Temple and Lehmann bounds for a power plus a logarithm in the s wave

In the continuum in three dimensions, H = −∇² + V(r) (ħ = 1, mass ½), with V(r) = ln r − 4/r. Bound the lowest level E with ℓ = 0, using N-term polynomials in r times r e^(−2r) or in r² times r e^(−1.5r²) as reduced radial functions. Errors are relative to the kinetic energy.

Bounds are rounded outwards (lower ones down, upper ones up), and Temple's parameter ρ is rounded down. Errors and the gap come from the printed numbers.

Temple's bound, E ≥ ⟨H⟩ − σ²/(ρ − ⟨H⟩) with σ² = ⟨H²⟩ − ⟨H⟩², follows from (H − E)(H − ρ) ≥ 0. It needs a ρ above ⟨H⟩ and no higher than the rest of this sector's spectrum. Interval arithmetic shows V ≥ 1.385 − 5.47/r. That Coulomb potential, a constant plus −b/r with b = 5.47, adds −b²/(2n + 2)² to that constant for n nodes. It therefore has its second level at 1.385 − (5.47/4)² ≈ −0.485, so take ρ = −0.5. For reference, node counting gives −4.52377278 < E < −4.52377277, with a kinetic energy near 4.95. The tables give the N-term Ritz upper bound, that state's variance and Temple bound, and Lehmann's lower bound. Brackets give errors from the middle of the node count's interval.

For u = r e^(−2r), Hu/u = ln r − 4. ⟨ln r⟩ ≈ −0.463510, so ⟨H⟩ ≈ −4.46351. The square is 16 + ln²(r) − 8 ln r, so ⟨H²⟩ ≈ 16.000000 + 0.609776 + 3.708080 ≈ 20.317856 and σ² ≈ 0.39493. Temple subtracts 0.39493/3.9635 ≈ 0.09964.
With u normalized and ru added, the matrices of 1, H and H² are S ≈ [[1, 0.75], [0.75, 0.75]], H ≈ [[−4.46351, −3.09763], [−3.09763, −1.91013]] and G ≈ [[20.3179, 15.0066], [15.0066, 20.5308]]. From the unrounded entries, Ritz's equation is λ² + 3.260353λ − 5.703635 ≈ 0. Lehmann's bound, the best Temple bound in the span, is the root below ρ of det(G − ρH − λ(H − ρS)), here λ² − 24.14653λ − 130.2017 ≈ 0.
N | Ritz | its σ² | its Temple bound | Lehmann
1 | −4.4635 (1.2%) | 0.395 | −4.564 (0.81%) | −4.564 (0.81%)
2 | −4.5217 (0.042%) | 0.281 | −4.592 (1.4%) | −4.539 (0.31%)
3 | −4.52286 (0.018%) | 0.134 | −4.557 (0.67%) | −4.5302 (0.13%)
4 | −4.52362 (0.0031%) | 0.0368 | −4.5328 (0.18%) | −4.5258 (0.041%)
6 | −4.5237647 (0.00016%) | 0.00620 | −4.5254 (0.033%) | −4.52417 (0.0080%)
8 | −4.5237712 (0.000032%) | 0.00228 | −4.52434 (0.011%) | −4.52392 (0.0030%)
At N = 8 (0.2 s), the Ritz state's innermost 1% of probability carries 96% of σ², and its outermost 1% carries under 1%. The node count's ρ = −0.19 would take Lehmann's bound to −4.52391 (0.0028%).

For u = r e^(−1.5r²), Hu/u = −4/r + 9 − 9r² + ln r. ⟨1/r⟩ = 2√3/√π ≈ 1.954410048, ⟨r²⟩ = 1/2 = 0.5 and ⟨ln r⟩ ≈ −0.5310611573, so ⟨H⟩ ≈ −3.8487013. The square is 16/r² − 72/r + 81 + 72r − 162r² + 81r⁴ + ln²(r) − 8 ln(r)/r + 18 ln r − 18r² ln r, so ⟨H²⟩ ≈ 96.000 − 140.718 + 81.000 + 46.906 − 81.000 + 33.750 + 0.516 + 13.101 − 9.559 + 1.780 ≈ 41.776 and σ² ≈ 26.963. Temple subtracts 26.963/3.3487 ≈ 8.052.
Adding r²u gives S ≈ [[1, 0.5], [0.5, 0.416667]], H ≈ [[−3.8487, −1.95474], [−1.95474, −0.361307]] and G ≈ [[41.7755, 12.4204], [12.4204, 11.9351]]. From the unrounded entries, Ritz's equation is λ² + 0.0611293λ − 14.5828 ≈ 0. Lehmann's is λ² − 2.69165λ − 140.978 ≈ 0.
N | Ritz | its σ² | its Temple bound | Lehmann
1 | −3.848 (14%) | 26.96 | −11.91 (149%) | −11.91 (149%)
2 | −3.849 (14%) | 26.55 | −11.78 (147%) | −10.61 (123%)
3 | −4.25 (5.5%) | 24.26 | −10.72 (125%) | −8.40 (78%)
4 | −4.26 (5.3%) | 25.0 | −10.91 (129%) | −8.08 (72%)
6 | −4.37 (3.1%) | 24.2 | −10.63 (123%) | −7.15 (53%)
8 | −4.41 (2.3%) | 23.4 | −10.40 (119%) | −6.63 (43%)
At N = 8 (1.2 s), the Ritz state's innermost 1% of probability carries 82% of σ², and its outermost 1% carries 1%.

With ρ = −0.5, the tables give at best −4.52392 ≤ E ≤ −4.5237712, a gap of 0.0030%.